Ground-state bootstrap of coupled anharmonic modes

On the whole of ℝ², with ħ = 1, H = ½(p_x² + p_y²) + V and
  V = −2x² + 0.5x⁴ + 2y² + 0.5y⁴ − 0.5x²y + 0.5y.
Bound the ground energy E₀ on both sides.

Bounds, including derived ones, are rounded outwards (lower ones down, upper ones up). Widths and growth factors come from the printed numbers, and keep two significant digits.

The ground state is invariant under x → −x. The partial derivatives of V are
  V_x = 2x³ − xy − 4x
  V_y = 2y³ − 0.5x² + 4y + 0.5
Stationarity, ⟨[H, O]⟩ = 0, gives
  O = xp_x: ⟨p_x²⟩ = 2⟨x⁴⟩ − ⟨x²y⟩ − 4⟨x²⟩
  O = yp_y: ⟨p_y²⟩ = 2⟨y⁴⟩ − 0.5⟨x²y⟩ + 4⟨y²⟩ + 0.5⟨y⟩
  O = p_y: 2⟨y³⟩ − 0.5⟨x²⟩ + 4⟨y⟩ + 0.5 = 0
So E₀ = ⟨ε⟩, with ε = 1.5x⁴ + 1.5y⁴ − 1.25x²y − 4x² + 4y² + 0.75y.

Every state has ⟨O†O⟩ ≥ 0, and the ground state also has ⟨O†[H, O]⟩ ≥ 0, as O cannot lower its energy. For O = ∂_x + W, with a polynomial W, these are ⟨P⟩ ≥ 0 and ⟨N⟩ ≥ 0, where
  P = xV_x + W² − W_x, N = ½V_xx − 2WV_x + 0.5|∇W|², and likewise in the other variables.

From below:
  O = ∂_x + 0.2x: P₁ = 2x⁴ − x²y − 3.96x² − 0.2
  O = ∂_y + 0.3 + 2.1y − 0.2x² + 0.1y²: P₂ = 0.04x⁴ − 0.04x²y² + 2.01y⁴ − 1.34x²y + 0.42y³ − 0.12x² + 8.47y² + 1.56y − 2.01
  ε − 0.5P₁ − 0.5P₂ = 0.48x⁴ + 0.02x²y² + 0.495y⁴ − 0.08x²y − 0.21y³ − 1.96x² − 0.235y² − 0.03y + 1.105
This equals −1.13 + vᵀGv, where the positive pivots of G's Gaussian elimination show that it is a sum of squares:
  v = (y², x², y, 1), G = [0.495, 0.01, −0.105, −0.2; 0.01, 0.48, −0.04, −0.98; −0.105, −0.04, 0.165, −0.015; −0.2, −0.98, −0.015, 2.235], pivots ≈ 0.50, 0.48, 0.14, 0.040
Hence E₀ ≥ −1.13.

From above:
  O = ∂_x + 1.2x: N₃ = −4.8x⁴ + 2.4x²y + 12.6x² − 0.5y − 1.28
  O = ∂_y + 2.4y: N₄ = −9.6y⁴ + 2.4x²y − 16.2y² − 2.4y + 4.88
  −ε − 0.315N₃ − 0.226N₄ + 0.012V_y = 0.012x⁴ + 0.6696y⁴ − 0.0484x²y + 0.024y³ + 0.025x² − 0.3388y² − 0.0021y − 0.69368
This equals −0.76 + Σ vᵀGv:
  v = (y², x², y, 1), G = [0.6696, −0.0271, 0.012, −0.174; −0.0271, 0.012, −0.0046, 0.00435; 0.012, −0.0046, 0.0092, −0.00105; −0.174, 0.00435, −0.00105, 0.06632], pivots ≈ 0.67, 0.011, 0.0074, 0.020
  v = (xy, x), G = [0.0542, −0.0196; −0.0196, 0.0163], pivots ≈ 0.054, 0.0092
Hence E₀ ≤ 0.76.

Give weight 1 to x and y and weight 2 to each momentum. Both conditions, for all O up to a total weight, and stationarity, for products of two such O, form a semidefinite program in the moments. Its least and greatest ⟨H⟩ bound E₀, and its duals are checked exactly. The width between the bounds is relative to the zero-point energy, E₀ − min V ≈ 2.24.

constraints | free moments | lower | upper | width | seconds
⟨V⟩ with position moments only | 8 | −2.0332 | none | — | 0.02
weight 2, without ⟨O†[H, O]⟩ ≥ 0 | 7 | −0.94 | none | — | 0.02
weight 2 (8 operators) | 10 | −0.94 | 0.71 | 0.74 | 0.04
weight 3 (16 operators) | 20 | 0.08 | 0.59 | 0.23 | 0.06
weight 4 (30 operators) | 30 | 0.2017 | 0.32 | 0.053 | 0.2
weight 5 (50 operators) | 48 | 0.20512 | 0.2133 | 0.0037 | 0.7
weight 6 (80 operators) | 65 | 0.2052334 | 0.2052448 | 5.1×10⁻⁶ | 4
weight 7 (120 operators) | 93 | 0.20523534 | 0.20523538 | 1.8×10⁻⁸ | 15

Trial states give E₀ ≤ 0.221 (Hartree product) and E₀ ≤ 0.20523543 (44 oscillator states a variable). The bootstrap's upper bound passes the first at weight 5.

With constraints left out at weight 5, each bound's distance from the opposite end of the best interval, [0.20523534, 0.20523538], grows by the factor in brackets:

restriction | lower | upper
momenta appear in no product | 0.002 (×1800) | 0.63 (×53)
no product of two momenta | 0.2006 (×40) | 0.32 (×14)
no O above weight 2 mixes variables | 0.2027 (×22) | 0.284 (×9.8)
⟨O†O⟩ only without momenta | 0.2004 (×42) | 0.280 (×9.3)
⟨O†O⟩ only to weight 4 | 0.20447 (×6.6) | 0.263 (×7.2)

The same constraints bound other means. The further columns are uncertified.

mean of | certified at weight 5 | a loose optimum at weight 2, without ⟨O†[H, O]⟩ ≥ 0 | Hartree product state
y | [0.0392, 0.0407] | 0.099 | 0.039
x² | [1.414, 1.430] | 2.079 | 1.41
y² | [0.22361, 0.22372] | 0.24 | 0.22
x²y² | [0.3227, 0.3262] | 0.51 | 0.31
x⁴ | [3.246, 3.292] | 4.321 | 3.20
p_x² | [0.717, 0.747] | 0.12 | 0.72

The loose optimum has ⟨x⁴⟩/⟨x²⟩² = 1.00, as if |x| took a single value, while the true ratio is in [1.587, 1.647]. The covariance of x² and y² is in [0.0027, 0.0101], so they are correlated. O = x + 0.03xy − 0.11x³ has zero mean, ⟨O[H, O]⟩ ≤ 0.2107 and ⟨O²⟩ ≥ 0.8188, so E₁ − E₀ ≤ 0.258 (diagonalization gives 0.222).